Stark shift of HPO at 15 kV/cm

Treat HPO as a rigid rotor with principal axes a, b and c, ignoring nuclear spin. Its calculated dipole (B3LYP/def2-TZVPPD) is 2.32 D along the a axis and 0.25 D along the b axis. With no angular momentum about the field, a state is a function of the field's direction n = (x, y, z) in the frame (a, b, c). In GHz, with its rounded rotational constants, a coupling of 0.5034 per D·kV/cm and L = −i n×∇ on the unit sphere,

H = 263 L_x² + 21 L_y² + 19.5 L_z² − 17.5x − 1.9y.

Bound its lowest eigenvalue E, and how well 15 kV/cm orients the dipole. All claims are about this model, not about experiment.

Bounds, including derived ones and any figure marked "at least", are rounded outwards (lower ones down, upper ones up), and the field term's minimum is rounded down. Gaps and percentages come from the printed bounds.

The field term alone gives E ≥ −17.6029. To use the kinetic energy, take Barta's bound E ≥ min Hψ/ψ with ψ = exp(k·n). The linear part of this local energy is (40.5k_x − 17.5)x + (282.5k_y − 1.9)y, when k_z = 0, and the rest is −263(n×k)_x² − 21(n×k)_y² − 19.5(n×k)_z². Cancelling the linear part, with k ≈ (0.432, 0.00673, 0), proves E ≥ −3.94. The better choice k = (0.38, 0.0066, 0) has

Hψ/ψ ≈ −2.11x − 0.0355y − 0.0008x² + 0.0978xy − 2.8158y² − 3.0439z².

Add 3.044(x² + y² + z² − 1), which is zero, and complete the squares:

3.043(x + 0.01607y − 0.3467)² + 0.2274(y − 0.003497)² + 0.0001437z² − 3.4098.

Done in exact fractions, this gives E ≥ −3.410.

From above, k = (0.41, 0.007, 0) has |⟨n⟩| = coth 2|k| − 1/(2|k|) = 0.2618509, with |k| = 0.4100598, and energy (0.2618509/0.4100598)(20.25·0.41² + 141.25·0.007² − 17.5·0.41 − 1.9·0.007). Hence E ≤ −2.4120.

For a convergent ladder, keep the spherical harmonics up to J, and within the rest replace the field term by its minimum, about −17.6029. That lowers H and leaves only shell J + 1 coupled; higher shells lie above 19.5(J + 2)(J + 3) − 17.6029. At J = 0 the coupled levels solve E = −17.5²/[3(22.90 − E)] − 1.9²/[3(264.90 − E)], the rest of shell 1 lies at 266.40, and the bound is the least of all these.

J | lower | Ritz (upper) | gap/|E| | time
0 | −3.9 | 0 | 161% | 20 ms
1 | −2.426 | −2.384 | 1.7% | 7 ms
2 | −2.419963 | −2.419862 | 0.0042% | 7 ms
3 | −2.4199554 | −2.4199553 | 4.1×10⁻⁶% | 8 ms

So the exponentials miss E by 41% from below and 0.33% from above, and the ladder passes them at J = 1 and J = 2. Second-order perturbation theory, −(17.5²/40.5 + 1.9²/282.5)/3 = −2.525, is too low by at least 0.10. Harmonic libration about the field, with quanta 26.20 and 28.96, gives half their sum less 17.6029, or 9.977, too high by at least 12. Taken alone, the dipole along a gives [−2.4159, −2.4158] and the dipole along b gives [−0.0042596, −0.0042595]; their sum is too low by at least 0.00010.

E is concave in the field, and its slope against the relative field is −√(17.5² + 1.9²)⟨cos⟩, for the angle between dipole and field. At 14.85 and 15.15 kV/cm it is at least −2.37367 and −2.46664, against at most −2.41995 midway. So (−2.37367 + 2.41995)/0.01 ≤ √(17.5² + 1.9²)⟨cos⟩ ≤ (−2.41995 + 2.46664)/0.01, and for HPO ⟨cos⟩ lies in [0.2629, 0.2653]. The last Ritz state has ⟨n⟩ = (0.265, 0.004, 0), uncertified, for a dipole along (0.994, 0.108, 0). The next eigenvalue of this H, 40.5 above E without a field, lies in [41.90241, 41.90243] by the last row's matrices, which is 44.3223 to 44.3224 above it.

Gaps and ratios use the printed bounds unless stated. Intermediate decimals and uncertified values are each rounded from full precision. The comparisons with E use the table's best bounds, which are tighter than the worked exponentials'.